LiHe₂⁶⁺ as an unsymmetric line: a lower bound from the local energy of a combination of Slater functions

An electron moves around these fixed nuclei, with positions (x, y, z) in bohr:
  1: charge 3 at (0, 0, 0.09)
  2: charge 2 at (0, 0, 1.29)
  3: charge 2 at (0, 0, −1.59)
E is the ground-state energy. In atomic units, without the constant repulsion between the nuclei, H = −∇²/2 + V, where V is the sum over the nuclei of −(charge)/(distance from the nucleus). Write Δ for ∇².
A variational calculation with many Gaussians gives E ≈ −7.399 (computed). The task is to prove a lower bound without a basis set.

Terms that are alike share a coefficient, and are written as sums:
  Σ is over all the nuclei
  Σ_A is over nucleus 1
  Σ_B is over nucleus 2
  Σ_C is over nucleus 3
  Σ_K is over the pair (1, 2), 1.2 apart
  Σ_L is over the pair (1, 3), 1.7 apart
  Σ_M is over the pair (2, 3), 2.9 apart
  Σ_T is over the triple (1, 2, 3)
Inside a sum, a, b and d are the electron's distances from the first, second and third nucleus. So |∇a| = 1 and Δa = 2/a, and c = ∇a·∇b is the cosine of the angle between the directions to the two nuclei. Also r² = x² + y² + z².

For a positive function P, which may have cusps but no kink across a surface, the local energy of φ = P is
  W = Hφ/φ = V − ΔP/(2P).
For any state ψ, integration by parts gives ⟨ψ|H − W|ψ⟩ = ∫|∇ψ − ψ∇φ/φ|²/2 ≥ 0, so E ≥ inf W (Barta's inequality). If P is a linear combination of fixed functions, W ≥ a given bound is one linear constraint on the coefficients for each point, so the best bound comes from linear programs, and needs no integrals. Only a few constraints are active. Adding a multiple of f to P changes W at the rate ((V − W)f − Δf/2)/P. The sum of these rates, weighted by the active constraints' Lagrange multipliers, is the rate at which the best bound starts to change, so it gives the coefficient's sign. The exception is an f that outgrows P far away, as a negative coefficient would then make P negative. Limits are for ε → 0⁺. Where W diverges, the constraint is that its leading coefficient is not negative, and the rates are those of that coefficient. The rates use the printed coefficients. Multipliers and optimized values are only computed. The multipliers add up to 1, apart from those where W diverges, and negligible ones are left out. “Proved” means that P > 0 and W ≥ the bound were verified for all configurations by interval arithmetic on boxes, with 1/r as a coordinate far away, and with each pole bounded through its coefficient. Proved bounds are rounded down, and the gaps and their percentages come from the bounds and E as printed.

Far away, W tends to −k²/2 if P falls off as exp(−kr), so the bound can only approach E if k ≤ √(−2E) ≈ 3.85. Start with equal orbitals on all the nuclei, P = Σ(exp(−3.4a)). At a nucleus, W has a pole with coefficient 3.4/P minus the charge. For one nucleus of each kind:
  nucleus 1: P ≈ 1.020, coefficient 0.333
  nucleus 2: P ≈ 1.017, coefficient 1.343
  nucleus 3: P ≈ 1.003, coefficient 1.390
No pole is negative, and E ≥ −9.5 is proved, which leaves a gap of 2.1 to the computed E. W is lowest at (0, 0, 0.62), 0.53 from nucleus 1, which is constraint (1).

Each new term comes from a scan of simple ones, with exponents and constants sized from the variational calculation. Every candidate in turn is added, with all the coefficients roughly optimized, and is set aside if that fails or makes them very large. One of the rest is picked by how close its bound comes to the computed E, with a penalty for a long formula. The other candidates shown are sampled afterwards, favouring those that gain, but leaving out any that beat it or nearly tie. Pairs of the candidates shown are tried too, though some may be skipped. A pair is kept only if it looks clearly better than those tried that include the term picked and have no tiny coefficient. The search also tries dropping a term that it added earlier. These tries are reported only when they are adopted.

Round 1. About 120 candidates are tried for a term βf, including these:
  f = z² exp(−3.4√(0.5 + r²))/(0.5 + r²), Δf = (2/(0.5 + r²) − 23.8z²/((0.5 + r²)√(0.5 + r²)) − 14z²/(0.5 + r²)² + 11.56r²z²/(0.5 + r²)² + 17r²z²/((0.5 + r²)²√(0.5 + r²)) + 8r²z²/(0.5 + r²)³) exp(−3.4√(0.5 + r²)).
  f = Σ_C(exp(−6a)), Δf = Σ_C((36 − 12/a) exp(−6a)).
  f = Σ_L(exp(−0.68a − 2.72b)), Δf = Σ_L((−1.36/a − 5.44/b + 0.4624(17 + 8c)) exp(−0.68a − 2.72b)).
  f = z² exp(−6√(0.5 + r²)), Δf = (2 + 36r²z²/(0.5 + r²) + 6r²z²/((0.5 + r²)√(0.5 + r²)) − 42z²/√(0.5 + r²)) exp(−6√(0.5 + r²)).
  f = Σ_T(exp(−1.2a − 1.2b − 1.2d)).
With all the coefficients optimized again:
  f | rate at (1) | best β | bound
  z² exp(−3.4√(0.5 + r²))/(0.5 + r²) | 0.63 | 1.6 | −8.55
  Σ_C(exp(−6a)) | −0.00010 | no gain (meaning under about 1% of what is left to gain)
  Σ_L(exp(−0.68a − 2.72b)) | −0.022 | no gain
  z² exp(−6√(0.5 + r²)) | 0.053 | 20 | −8.53
  Σ_T(exp(−1.2a − 1.2b − 1.2d)) | 0.23 | 6.0 | −8.46
Keep Σ_T(exp(−1.2a − 1.2b − 1.2d)), so that P = Σ(exp(−3.4a)) + β Σ_T(exp(−1.2a − 1.2b − 1.2d)).
With β = 5.9, E ≥ −8.47 is proved, which leaves a gap of 1.1.
At the optimum, the active constraints are:
  (1) (0, 0, 0.52), 0.43 from nucleus 1: multiplier 1
  (2) (ε, 0, 0.09), on nucleus 1: the coefficient of 1/ε in W, multiplier 2

Round 2. About 120 candidates are tried for a term γf, including these:
  f = Σ_K((b − a) exp(−3.4b)), Δf = Σ_K((−2/a + 2/b − 13.6 + 6.8a/b − 11.56a + 11.56b + 6.8c) exp(−3.4b)).
  f = Σ_L(exp(−3a − 3b)), Δf = Σ_L((−6/a − 6/b + 18 + 18c) exp(−3a − 3b)).
  f = Σ_C(a exp(−3.4a)), Δf = Σ_C((2/a − 13.6 + 11.56a) exp(−3.4a)). It outgrows P far away, so γ ≥ 0.
  f = Σ_M((a − b)² exp(−1.7a − 1.7b)), Δf = Σ_M((4(a − b)/a − 3.4(a − b)²/a − 4(a − b)/b − 3.4(a − b)²/b + 4(1 − c) + 5.78(1 + c)(a − b)²) exp(−1.7a − 1.7b)).
  f = Σ_B(exp(−3.4a)), Δf = Σ_B((11.56 − 6.8/a) exp(−3.4a)).
With all the coefficients optimized again:
  f | rates at (1), (2) | weighted sum | best γ | bound
  Σ_K((b − a) exp(−3.4b)) | 1.2, −0.036 | 1.1 | 0.50 | −8.25
  Σ_L(exp(−3a − 3b)) | −0.014, −0.000019 | −0.014 | −4.6 | −8.40
  Σ_C(a exp(−3.4a)) | −0.019, −0.014 | −0.047 | no gain
  Σ_M((a − b)² exp(−1.7a − 1.7b)) | −0.0013, −0.0043 | −0.0099 | no gain
  Σ_B(exp(−3.4a)) | −0.60, −0.042 | −0.68 | −0.89 | −7.87
Keep Σ_B(exp(−3.4a)), so that P = Σ(exp(−3.4a)) + β Σ_T(exp(−1.2a − 1.2b − 1.2d)) + γ Σ_B(exp(−3.4a)).
With γ = −0.9 and β = 6, E ≥ −7.88 is proved, which leaves a gap of 0.48.
At the optimum, the active constraints are:
  (1) (0, 0, 0.324), 0.23 from nucleus 1: multiplier 0.73
  (2) (0, 0, 0.89), 0.40 from nucleus 2: multiplier 0.27

Round 3. About 110 candidates are tried for a term δf, including these:
  f = Σ_K(exp(−2.72a − 0.68b)), Δf = Σ_K((−5.44/a − 1.36/b + 0.4624(17 + 8c)) exp(−2.72a − 0.68b)).
  f = Σ_C(a³ exp(−3.4a)), Δf = Σ_C((12a − 27.2a² + 11.56a³) exp(−3.4a)). It outgrows P far away, so δ ≥ 0.
  f = Σ_K(exp(−1.7a − 1.7b)), Δf = Σ_K((−3.4/a − 3.4/b + 5.78(1 + c)) exp(−1.7a − 1.7b)).
  f = Σ_L((a + b) exp(−1.7a − 1.7b)), Δf = Σ_L((2/a − 3.4(a + b)/a + 2/b − 3.4(a + b)/b − 6.8(1 + c) + 5.78(1 + c)(a + b)) exp(−1.7a − 1.7b)). It outgrows P far away, so δ ≥ 0.
  f = Σ_K((b² − a²) exp(−6b)), Δf = Σ_K((12a²/b − 36b − 36a² + 24ac + 36b²) exp(−6b)).
With all the coefficients optimized again:
  f | rates at (1), (2) | weighted sum | best δ | bound
  Σ_K(exp(−2.72a − 0.68b)) | 1.0, 0.70 | 0.92 | 0.34 | −7.76
  Σ_C(a³ exp(−3.4a)) | −0.15, −0.060 | −0.13 | no gain
  Σ_K(exp(−1.7a − 1.7b)) | 0.21, 3.7 | 1.2 | 0.28 | −7.65
  Σ_L((a + b) exp(−1.7a − 1.7b)) | −0.44, −0.23 | −0.38 | no gain
  Σ_K((b² − a²) exp(−6b)) | −0.015, 9.2 | 2.5 | 0.0095 | −7.85
Keep Σ_K(exp(−1.7a − 1.7b)), so that P = Σ(exp(−3.4a)) + β Σ_T(exp(−1.2a − 1.2b − 1.2d)) + γ Σ_B(exp(−3.4a)) + δ Σ_K(exp(−1.7a − 1.7b)).
With δ = 0.29, γ = −0.94 and β = 3.6, E ≥ −7.66 is proved, which leaves a gap of 0.26.

Round 4. So far k = 3.4. Try other values in P = Σ(exp(−ka)) + β Σ_T(exp(−ka/3 − kb/3 − kd/3)) + γ Σ_B(exp(−ka)) + δ Σ_K(exp(−0.5ka − 0.5kb)), with k/3 rounded up to two digits, optimizing the coefficients for each:
  k = 2.7: −9.626
  k = 3: −8.402
  k = 3.3: −7.702
  k = 3.4: −7.651
  k = 3.6: −7.729
  k = 3.8: −7.992
So k stays at 3.4.

Round 5. About 110 candidates are tried for a term ηf, including these:
  f = exp(−3.4√(0.2 + r²)), Δf = (11.56r²/(0.2 + r²) + 3.4r²/((0.2 + r²)√(0.2 + r²)) − 10.2/√(0.2 + r²)) exp(−3.4√(0.2 + r²)).
  f = Σ_L(ab exp(−1.7a − 1.7b)), Δf = Σ_L((2a/b + 2b/a − 3.4a(2 + c) − 3.4b(2 + c) + 2c + 5.78ab(1 + c)) exp(−1.7a − 1.7b)). It outgrows P far away, so η ≥ 0.
  f = Σ_M(exp(−1.7a − 1.7b)), Δf = Σ_M((−3.4/a − 3.4/b + 5.78(1 + c)) exp(−1.7a − 1.7b)).
  f = Σ_A(exp(−10a)), Δf = Σ_A((100 − 20/a) exp(−10a)).
  f = Σ_A(a² exp(−3.4a)), Δf = Σ_A((6 − 20.4a + 11.56a²) exp(−3.4a)). It outgrows P far away, so η ≥ 0.
  f = Σ_A(a exp(−3.4a)), Δf = Σ_A((2/a − 13.6 + 11.56a) exp(−3.4a)). It outgrows P far away, so η ≥ 0.
  f = Σ_A(exp(−6a)), Δf = Σ_A((36 − 12/a) exp(−6a)).
With all the coefficients optimized again:
  f | best η | bound
  exp(−3.4√(0.2 + r²)) | 0.079 | −7.626
  Σ_L(ab exp(−1.7a − 1.7b)) | no gain
  Σ_M(exp(−1.7a − 1.7b)) | −2.2 | −7.596
  Σ_A(exp(−10a)) | −0.018 | −7.615
  Σ_A(a² exp(−3.4a)) | no gain
  Σ_A(a exp(−3.4a)) | 0.11 | −7.630
  Σ_A(exp(−6a)) | −0.048 | −7.587
Keep Σ_A(exp(−6a)), so that P = Σ(exp(−3.4a)) + β Σ_T(exp(−1.2a − 1.2b − 1.2d)) + γ Σ_B(exp(−3.4a)) + δ Σ_K(exp(−1.7a − 1.7b)) + η Σ_A(exp(−6a)).
With η = −0.048, δ = 0.28, γ = −0.94 and β = 3.4, E ≥ −7.593 is proved, which leaves a gap of 0.19.
At the optimum, the active constraints are:
  (1) (0.14, 0, 0.35), 0.30 from nucleus 1: multiplier 0.52
  (2) (0.01, 0, −0.27), 0.36 from nucleus 1: multiplier 0.31
  (3) (0, 0, −0.58), 0.67 from nucleus 1: multiplier 0.14
  (4) (0.32, 0, 1.29), 0.32 from nucleus 2: multiplier 0.03
  (5) (ε, 0, 0.09), on nucleus 1: the coefficient of 1/ε in W, multiplier 0.45

Round 6. About 110 candidates are tried for a term ζf, including these:
  f = z² exp(−3.4√(0.5 + r²))/(0.5 + r²).
  f = Σ_K(exp(−3.4a)/(1 + b)), Δf = Σ_K((−6.8/(a(1 + b)) + 11.56/(1 + b) − 2/(b(1 + b)²) + 6.8c/(1 + b)² + 2/(1 + b)³) exp(−3.4a)).
  f = Σ_K(exp(−3.4a)/(0.5 + b)), Δf = Σ_K((−6.8/(a(0.5 + b)) + 11.56/(0.5 + b) − 2/(b(0.5 + b)²) + 6.8c/(0.5 + b)² + 2/(0.5 + b)³) exp(−3.4a)).
  f = Σ_M((a + b) exp(−1.7a − 1.7b)), Δf = Σ_M((2/a − 3.4(a + b)/a + 2/b − 3.4(a + b)/b − 6.8(1 + c) + 5.78(1 + c)(a + b)) exp(−1.7a − 1.7b)). It outgrows P far away, so ζ ≥ 0.
  f = Σ_C(exp(−3.4a)), Δf = Σ_C((11.56 − 6.8/a) exp(−3.4a)).
With all the coefficients optimized again:
  f | rates at (1), (2), (3), (4), (5) | weighted sum | best ζ | bound
  z² exp(−3.4√(0.5 + r²))/(0.5 + r²) | 0.18, 0.19, 1.0, −0.11, −0.0039 | 0.29 | 0.16 | −7.554
  Σ_K(exp(−3.4a)/(1 + b)) | 0.68, −0.33, −0.34, −0.59, 0.16 | 0.26 | 0.052 | −7.581
  Σ_K(exp(−3.4a)/(0.5 + b)) | 1.2, −0.54, −0.47, −0.92, 0.21 | 0.46 | 0.031 | −7.580
  Σ_M((a + b) exp(−1.7a − 1.7b)) | −0.16, −0.093, 0.25, 0.18, −0.059 | −0.098 | no gain
  Σ_C(exp(−3.4a)) | −0.028, −0.20, −0.41, −0.0048, −0.0090 | −0.14 | −0.98 | −7.490
Keep Σ_C(exp(−3.4a)), so that P = Σ(exp(−3.4a)) + β Σ_T(exp(−1.2a − 1.2b − 1.2d)) + γ Σ_B(exp(−3.4a)) + δ Σ_K(exp(−1.7a − 1.7b)) + η Σ_A(exp(−6a)) + ζ Σ_C(exp(−3.4a)).
With ζ = −0.98, η = −0.067, δ = 0.45, γ = −0.95 and β = 2.09, E ≥ −7.491 is proved, which leaves a gap of 0.092.
At the optimum, the active constraints are:
  (1) (0.4, 0, 0.27), 0.44 from nucleus 1: multiplier 0.958
  (2) (0, 0, −0.41), 0.50 from nucleus 1: multiplier 0.03
  (3) (0.09, 0, 1.47), 0.20 from nucleus 2: multiplier 0.01
  (4) (0.33, 0, −1.33), 0.42 from nucleus 3: multiplier 0.002
  (5) (ε, 0, 0.09), on nucleus 1: the coefficient of 1/ε in W, multiplier 0.57

Round 7. About 110 candidates are tried for a term κf, including these:
  f = Σ_K(exp(−2.72a − 0.68b)).
  f = Σ_L(b exp(−3.4a)), Δf = Σ_L((2/b − 6.8b/a + 11.56b − 6.8c) exp(−3.4a)). It outgrows P far away, so κ ≥ 0.
  f = Σ_B(a² exp(−3.4a)), Δf = Σ_B((6 − 20.4a + 11.56a²) exp(−3.4a)). It outgrows P far away, so κ ≥ 0.
  f = Σ_A(a² exp(−6a)), Δf = Σ_A((6 − 36a + 36a²) exp(−6a)).
With all the coefficients optimized again:
  f | best κ | bound
  Σ_K(exp(−2.72a − 0.68b)) | 0.12 | −7.469
  Σ_L(b exp(−3.4a)) | 0.016 | −7.481
  Σ_B(a² exp(−3.4a)) | no gain
  Σ_A(a² exp(−6a)) | 0.25 | −7.446
Keep Σ_A(a² exp(−6a)), so that P = Σ(exp(−3.4a)) + β Σ_T(exp(−1.2a − 1.2b − 1.2d)) + γ Σ_B(exp(−3.4a)) + δ Σ_K(exp(−1.7a − 1.7b)) + η Σ_A(exp(−6a)) + ζ Σ_C(exp(−3.4a)) + κ Σ_A(a² exp(−6a)).
With κ = 0.25, ζ = −0.977, η = −0.06, δ = 0.426, γ = −0.948 and β = 2.07, E ≥ −7.447 is proved, which leaves a gap of 0.048.

In all, P = Σ(exp(−3.4a)) + 2.07 Σ_T(exp(−1.2a − 1.2b − 1.2d)) − 0.948 Σ_B(exp(−3.4a)) + 0.426 Σ_K(exp(−1.7a − 1.7b)) − 0.06 Σ_A(exp(−6a)) − 0.977 Σ_C(exp(−3.4a)) + 0.25 Σ_A(a² exp(−6a))
gives E ≥ −7.447. The gap is 0.65% of the binding energy, −E.